Ground-state phase diagram of the hard-core lattice gas on the rectangular lattice

The infinite rectangular lattice consists of the integer points (x, y), with metric R² = x² + 2y². Each site has an occupation n = 0 or 1, and H = Σ V nᵢnⱼ − Σ μ nᵢ, counting each pair once, with couplings labelled by symmetry class. No two particles may form a pair of class 1.

class | R² | example | pairs per site
1 | 1 | (0,0) to (1,0) | 1
2 | 2 | (0,0) to (0,1) | 1
5 | 6 | (0,0) to (2,1) | 2

Bound the ground-state energy per site, E₀, for all real V₂, V₅ and μ.

With spatial averages θ = ⟨n⟩ and P = ⟨nᵢnⱼ⟩, the energy per site is E = −μθ + V₂P₂ + 2V₅P₅. An inequality that holds in every state of a small cluster can be averaged over all the cluster's symmetry images. That makes it a linear constraint on these moments in any configuration, periodic or not. Below, a, b, c, … are the values on a cluster's sites, in order, and brackets give the classes of their pairs.

On the pair a (0,0), b (0,1) [in class 2], L₁ = ⟨b(1−a)⟩ = θ − P₂ ≥ 0.
On (0,0), (2,1) [in class 5], L₂ = ⟨b(1−a)⟩ = θ − P₅ ≥ 0.
On the parallelogram a (0,1), b (0,0), c (−1,0), d (1,1) [bc, da excluded; ab in class 2; cd in 5], one of a = b, b ≠ c, c ≠ d, d ≠ a must fail. Their failure rates obey (2θ − 2P₂) + 2(1 − 2θ) + (1 − 2θ + 2P₅) ≥ 1, or L₃ = 1 − 2θ − P₂ + P₅ ≥ 0.
On a (0,0), b (1,0), c (2,0), d (0,1), e (1,1) [ab, bc, de excluded; ad, be in 2; ae, bd in a further class 3, with R² = 3; cd in 5], L₄ = ⟨2d(1−b)(1−c) + (1−a)(1−b)(1−d)(1−e)⟩ = 1 − 2θ + 2P₂ − 2P₅ ≥ 0.

These, with the obvious P₂ ≥ 0 and P₅ ≥ 0, enclose a polytope with 5 vertices. As E is linear, its least value at a vertex bounds E₀ from below.

vertex | k with Lₖ = 0 | θ | P₂ | P₅ | E
I | 1, 2 | 0 | 0 | 0 | 0
II | 1, 2, 3, 4 | 1/2 | 1/2 | 1/2 | (V₂ + 2V₅ − μ)/2
III | 3, 4 | 1/2 | 0 | 0 | −μ/2
IV | 1, 3 | 1/3 | 1/3 | 0 | (V₂ − μ)/3
V | 2, 4 | 1/4 | 0 | 1/4 | (2V₅ − μ)/4

Periodic structures realize these:
I: the empty lattice.
II: particles only where x ≡ 0 mod 2 (2-site cell).
III: particles only where x + y ≡ 0 mod 2 (2-site cell).
IV: particles only where x ≡ 0 mod 3 (3-site cell).
V: particles only where x + 2y ≡ 0 mod 4 (4-site cell).

As all 5 are realized, the bound is always exact. A realized vertex is a ground state wherever no adjacent vertex (in brackets) is lower:
I: V₂ + 2V₅ ≥ μ (II), μ ≤ 0 (III), V₂ ≥ μ (IV), 2V₅ ≥ μ (V).
II: μ ≥ V₂ + 2V₅ (I), V₂ + 2V₅ ≤ 0 (III), μ ≥ V₂ + 6V₅ (IV), μ ≥ 2V₂ + 2V₅ (V).
III: μ ≥ 0 (I), V₂ + 2V₅ ≥ 0 (II), 2V₂ + μ ≥ 0 (IV), 2V₅ + μ ≥ 0 (V).
IV: μ ≥ V₂ (I), V₂ + 6V₅ ≥ μ (II), 2V₂ + μ ≤ 0 (III).
V: μ ≥ 2V₅ (I), 2V₂ + 2V₅ ≥ μ (II), 2V₅ + μ ≤ 0 (III).

The last table starts from the box in which each moment has its own range, and admits the Lₖ by cluster size. It counts the region's vertices and those that a structure realizes. The searches whose results were kept took 0.02 s, with candidate clusters and inequalities already listed.

inequalities | vertices | realized | relative volume
none | 8 | 1 | 41.1
up to 2 sites | 5 | 1 | 13.7
up to 4 sites | 5 | 4 | 2.29
up to 5 sites | 5 | 5 | 1.00